Quantum Max Cut on a polyhedron of 10 triangles and 5 quadrilaterals

On 12 qubits, hᵢⱼ = (1 − SWAPᵢⱼ)/2 projects on a singlet. Bound the top eigenvalue λ of Σ hᵢⱼ over the 25 edges 1–2, 1–6, 1–8, 2–3, 2–4, 2–8, 2–9, 3–4, 3–6, 4–5, 4–9, 4–10, 5–6, 5–10, 6–7, 6–12, 7–8, 7–11, 8–9, 8–11, 9–10, 9–11, 10–11, 10–12, 11–12.

Bounds are rounded outwards (lower ones down, upper ones up). Percentages come from the printed bounds, and the share of λ that the matching achieves is rounded down.

Any state's score bounds λ from below. A maximum cut, {1,3,5,7,9,12} | {2,4,6,8,10,11}, misses 2–4, 2–8, 4–10, 8–11, 10–11, and scores 20/2 as a product state. Singlets on the matching 1–6, 2–9, 3–4, 5–10, 7–8, 11–12 leave 1/4 on the other edges, and score 6 + 19/4 = 10.75.

From above, a star of d edges has Σh ≤ (d+1)/2, so the positive parts of 2⟨h⟩ − 1 form a fractional matching. Its dual, yᵢ + yⱼ ≥ 1 with y = 1 on {2,4,6,8,10,11} (0 elsewhere), gives λ ≤ (25 + 6)/2 = 15.5.

Squares of Hermitian operators are nonnegative, and expand by h² = h and {hᵢⱼ, hᵢₖ} = (hᵢⱼ + hᵢₖ − hⱼₖ)/2. Images are under the 10 symmetries generated by (2 8)(3 7)(4 11)(5 12) and (1 3)(4 8)(5 7)(10 11).
  (7 − 4(h₁,₂ + h₁,₈) − 3h₁,₆)² = 49 − 26(h₁,₂ + h₁,₈) − 21h₁,₆ − 6(h₂,₆ + h₆,₈) − 8h₂,₈, weight 3, 5 images
  (3 − (h₁,₆ + h₃,₆ + h₅,₆ + h₆,₇ + h₆,₁₂))² = 9 − 3(h₁,₆ + h₃,₆ + h₅,₆ + h₆,₇ + h₆,₁₂) − 0.5(h₁,₃ + h₁,₅ + h₁,₇ + h₁,₁₂ + h₃,₅ + h₃,₇ + h₃,₁₂ + h₅,₇ + h₅,₁₂ + h₇,₁₂), weight 87
  (3 − (h₂,₉ + h₄,₉ + h₈,₉ + h₉,₁₀ + h₉,₁₁))² = 9 − 3(h₂,₉ + h₄,₉ + h₈,₉ + h₉,₁₀ + h₉,₁₁) − 0.5(h₂,₄ + h₂,₈ + h₂,₁₀ + h₂,₁₁ + h₄,₈ + h₄,₁₀ + h₄,₁₁ + h₈,₁₀ + h₈,₁₁ + h₁₀,₁₁), weight 108
  (3 − 2(h₁,₂ + h₁,₈ + h₂,₈))² = 9 − 6(h₁,₂ + h₁,₈ + h₂,₈), weight 41, 5 images
The weighted sum is ≥ 0, with constant 5×3×49 + 87×9 + 108×9 + 5×41×9 = 4335. Dropping non-edges, each coefficient of −h should reach 324:
  10 edges like 1–2: 3×26 + 41×6 = 324
  1–6, 3–6, 5–6, 6–7, 6–12: 3×21 + 87×3 = 324
  2–4, 2–8, 4–10, 8–11, 10–11: 3×8 + 108×0.5 + 41×6 = 324
  2–9, 4–9, 8–9, 9–10, 9–11: 108×3 = 324
So λ ≤ 4335/324 < 13.3797.

Diagonalization certifies 12.6750 ≤ λ ≤ 12.6751. Measured from the lower end, the stars are 22% off and these squares 5.6%. At level k of a hierarchy, a semidefinite program finds the best sum of squares of degree-k polynomials in Paulis or swaps:
  Pauli level 1 (12 moments): λ ≤ 17.7914, 40% off
  swap level 1 (183 moments): λ ≤ 12.9043, 1.8% off
  Pauli level 2 (183 moments, 0.1 s): λ ≤ 12.7760, 0.80% off

Uncertified ⟨h⟩ at swap level 1 (in brackets, the top eigenstate), for one edge of each symmetry class: 0.66 (0.67) on 1–2, 0.56 (0.56) on 1–6, 0.15 (0.06) on 2–4, 0.55 (0.56) on 2–9.

Total spin 6 scores 0. For each lower total spin S, the top eigenvalue, and its bound from swap level 1 with ⟨hS²⟩ = S(S+1)⟨h⟩ imposed:
  S = 5, irrep [11,1], dimension 12 − 1 = 11: x/2 ≈ 3.618, where x² − 10x + 20 = 0; bound 3.730
  S = 4, irrep [10,2], dimension 66 − 12 = 54: 6.787; bound 7.066
  S = 3, irrep [9,3], dimension 220 − 66 = 154: 9.331; bound 9.634
  S = 2, irrep [8,4], dimension 495 − 220 = 275: 11.158; bound 11.513
  S = 1, irrep [7,5], dimension 792 − 495 = 297: 12.116; bound 12.597
  S = 0, irrep [6,6], dimension 924 − 792 = 132: 12.675; bound 12.872
Only S = 0 has a bound reaching λ.

By the printed squares alone, the matching achieves 10.75/13.3797 ≥ 80.3% of λ.